Exactly solvable pieces for the mixed-spin (1, 3/2) Heisenberg model on a partly bond-decorated trellis lattice, J = (1, 1/2, 1/2)

Spins 1 (A sites) and 3/2 (B sites) sit on the infinite trellis lattice with an extra site on each bond of one kind. Its 2D cell has three sites (A1, A2, B), and A1(1,0) is A1 shifted by (1,0) cells. Each cell's six bonds form three symmetry classes:
class 1, J₁ = 1: A1–A1(1,0), A2–A2(1,0) (original bonds, making chains)
class 2, J₂ = 1/2: A1–A2, A1–A2(1,0) (original bonds, making chains)
class 3, J₃ = 1/2: A1–B(0,1), A2–B (making three-site paths)
H = Σ J Sᵢ·Sⱼ counts each bond once, with ħ = 1. Bound the ground-state energy per site, e.

Decimal bounds are rounded outwards (lower ones down, upper ones up). Gaps and percentages come from the printed numbers.

Let cₖ be the mean of ⟨S·S⟩ over class k. The classes have 2/3, 2/3 and 2/3 bonds per site, so e = (2/3)c₁ + (1/3)c₂ + (1/3)c₃. An operator inequality on a small piece, averaged over its symmetry copies, constrains c₁, c₂ and c₃ in any state. Minimizing e under such constraints gives a lower bound. A piece's sites are numbered as listed, and a sum of spins shares its letter with its quantum number.

Single bonds allow −2 ≤ c₁, c₂ ≤ 1 for spins 1 and 1 and −5/2 ≤ c₃ ≤ 3/2 for spins 1 and 3/2, so e ≥ −17/6, with the optimum c = (−2, −2, −5/2).

Stars.
(a) On the four-arm star {A1, A2, A1(1,0), A1(−1,0), B(0,1)}, K = S₂+S₃+S₄+S₅ and T = S₁+K give S₁·K = (1/2)T(T+1) − (1/2)K(K+1) − 1, with minimum −11/2 at (K, T) = (9/2, 7/2) (next −9/2 at (7/2, 5/2), then −7/2 at (5/2, 3/2)). Its bonds 1–3, 1–4 (class 1), 1–2 (class 2) and 1–5 (class 3) give 2c₁ + c₂ + c₃ ≥ −11/2, which the last optimum's −17/2 violates.
By (a), e = (1/3)(2c₁ + c₂ + c₃) ≥ −11/6, now at c = (−3/2, −1, −3/2).

Simplices.
(b) On the triangle {A1, A2, A2(1,0)}, T = S₁+S₂+S₃ gives S₁·S₂ + S₁·S₃ + S₂·S₃ = (1/2)T(T+1) − 3, with minimum −3 at T = 0 (next −2 at 1, then 0 at 2). Its bonds 2–3 (class 1) and 1–2, 1–3 (class 2) give c₁ + 2c₂ ≥ −3, which the last optimum's −7/2 violates.
The new optimum also rests on pieces of an earlier kind.
(c) On the two-arm star {B, A2, A1(0,−1)}, K = S₂+S₃ and T = S₁+K give S₁·K = (1/2)T(T+1) − (1/2)K(K+1) − 15/8, with minimum −9/2 at (K, T) = (2, 1/2) (next −3 at (2, 3/2), then −5/2 at (1, 1/2)). Its two bonds of class 3 give 2c₃ ≥ −9/2, which the last optimum's −3 satisfies.
(d) On the three-arm star {A1, A1(1,0), A1(−1,0), B(0,1)}, K = S₂+S₃+S₄ and T = S₁+K give S₁·K = (1/2)T(T+1) − (1/2)K(K+1) − 1, with minimum −9/2 at (K, T) = (7/2, 5/2) (next −7/2 at (5/2, 3/2), then −5/2 at (3/2, 1/2)). Its bonds 1–2, 1–3 (class 1) and 1–4 (class 3) give 2c₁ + c₃ ≥ −9/2, which the last optimum's −9/2 just meets.
By (c), (d) and (b), e = (1/24)(2c₃) + (1/4)(2c₁ + c₃) + (1/6)(c₁ + 2c₂) ≥ −3/16 − 9/8 − 1/2 = −29/16, now at c = (−9/8, −15/16, −9/4).

Complete multipartite pieces gain nothing, as c = (−9/8, −15/16, −9/4) still satisfies the one inequality kept for these pieces: 2c₁ + 2c₂ ≥ −6, from equal weights on the square {A1, A2, A1(−1,0), A2(1,0)} (opposite corners first).

Pieces with weighted inner bonds.
(e) On the 5-site piece {A1, A1(1,0), B(0,1), A2, A1(−1,0)}, K = S₄+S₅, L = S₂+S₃+K and T = S₁+L give 2S₁·L + S₄·S₅ = T(T+1) − L(L+1) + (1/2)K(K+1) − 4, with minimum −10 at (K, L, T) = (1, 7/2, 5/2) and (2, 9/2, 7/2) (next −9 at (0, 5/2, 3/2)). Its bonds 1–2, 1–5 (class 1), 1–4, 4–5 (class 2) and 1–3 (class 3), counted with their weights, give 4c₁ + 3c₂ + 2c₃ ≥ −10, which the last optimum's −189/16 violates.
By (d) and (e), e = (1/9)(2c₁ + c₃) + (1/9)(4c₁ + 3c₂ + 2c₃) ≥ −1/2 − 10/9 = −29/18, now at c = (−4/3, −1/3, −11/6).

Trial states give upper bounds.
Point the spins in a plane, with A1 at 0°, A2 at 90°, B at 270°, and turn them by 165° and 270° per cell along the two axes. Then c₁ = cos 165°, c₂ = (1/2)cos 90° + (1/2)cos 105° and c₃ = (3/2)cos 180°, so e ≤ −1.1870.
Put B down and A1 and A2 up, reversing with each step along the first axis. Then 2 of 2, 1 of 2 and 2 of 2 bonds are antiparallel, so c = (−1, 0, −3/2) and e ≤ −7/6 < −1.1666.
On each antiparallel bond of class 1 or 3, with i up and j down, now apply exp(−2iθ SˣᵢSʸⱼ), and write s = sin θ, u = cos θ. These gates commute, and a partner of spin S shortens a site's mean spin by u^(2S). Summing 2S over a site's partners gives m = 7 (A1, A2) and 4 (B). With g = uᵐ⁻¹, a gated bond's ⟨S·S⟩ is multiplied by gᵢgⱼ + s(gᵢ + gⱼ), and any other's by u^(2S) for each partner that its ends don't share:
  c₁ = −u¹² − 2su⁶
  c₂ = 0
  c₃ = −(3/2)u⁹ − (3/2)su³ − (3/2)su⁶
At s = 0.17, c ≈ (−1.1500, 0, −1.7921) and e ≤ −1.3640.

Each row keeps the pieces above it, except in the last column. Gaps run from the exact fractions above to the −1.3640 of the gated state, relative to its magnitude.
pieces added | inequalities kept for these pieces (the strongest for each left side) | e ≥ | gap | e ≥ from these and single bonds
single bonds | 6 | −2.8334 | 108% | −2.8334
stars | 14 | −1.8334 | 34% | −1.8334
simplices | 1 | −1.8125 | 33% | −2.3334
complete multipartite pieces | 1 | −1.8125 | 33% | −2.5000
pieces with weighted inner bonds | 54 | −1.6112 | 18% | −1.7122
The last column also rests on:
  c₁ − 2c₂ ≥ −2, from weights 1 (2–3) and −1 (1–2, 1–3) on the triangle {A1, A2, A2(1,0)}
  for simplices, e = (1/2)c₁ + (1/3)c₃ + (1/6)(c₁ + 2c₂) ≥ −1 − 5/6 − 1/2 = −7/3
  for complete multipartite pieces, e = (1/3)c₁ + (1/3)c₃ + (1/6)(2c₁ + 2c₂) ≥ −2/3 − 5/6 − 1 = −5/2
  for pieces with weighted inner bonds, e = (1/33)c₃ + (2/33)(c₁ − 2c₂) + (5/33)(4c₁ + 3c₂ + 2c₃) ≥ −5/66 − 4/33 − 50/33 = −113/66
Of the inequalities kept in all rows together, 63 aren't printed above, as no bound in the table needs them.

So −1.6112 ≤ e ≤ −1.3640. The gated state leaves slack 0.4079 in (d) and 1.8158 in (e). Multiplied by 1/9 and 1/9, that is 18% and 82% of the gap of 0.2472. With e ≤ −1.3640, single bonds and the lettered inequalities force c₁ ≤ −0.228; −1.386 ≤ c₂ ≤ 0.408; −2.250 ≤ c₃ ≤ 0.408.

Varying J₂ alone also uses:
  2c₁ + 4c₂ + c₃ ≥ −13/2, from weights 1 (1–2, 1–3, 1–4, 1–5, 1–6, 3–4, 5–6) on the 6-site piece {A1, B(0,1), A2, A1(−1,0), A1(1,0), A2(1,0)}
  4c₁ + 6c₂ + 2c₃ ≥ −11, from weights 2 (1–2, 1–3, 1–4, 1–5, 1–6) and 1 (3–4, 5–6) on the 6-site piece {A1, B(0,1), A2, A1(−1,0), A1(1,0), A2(1,0)}
The bound is then a broken line:
J₂ | optimal c | e ≥
0 to 3/2 | (−4/3, −1/3, −11/6) | −3/2 − (2/9)J₂
3/2 to 2 | (−1/2, −1, −3/2) | −5/6 − (2/3)J₂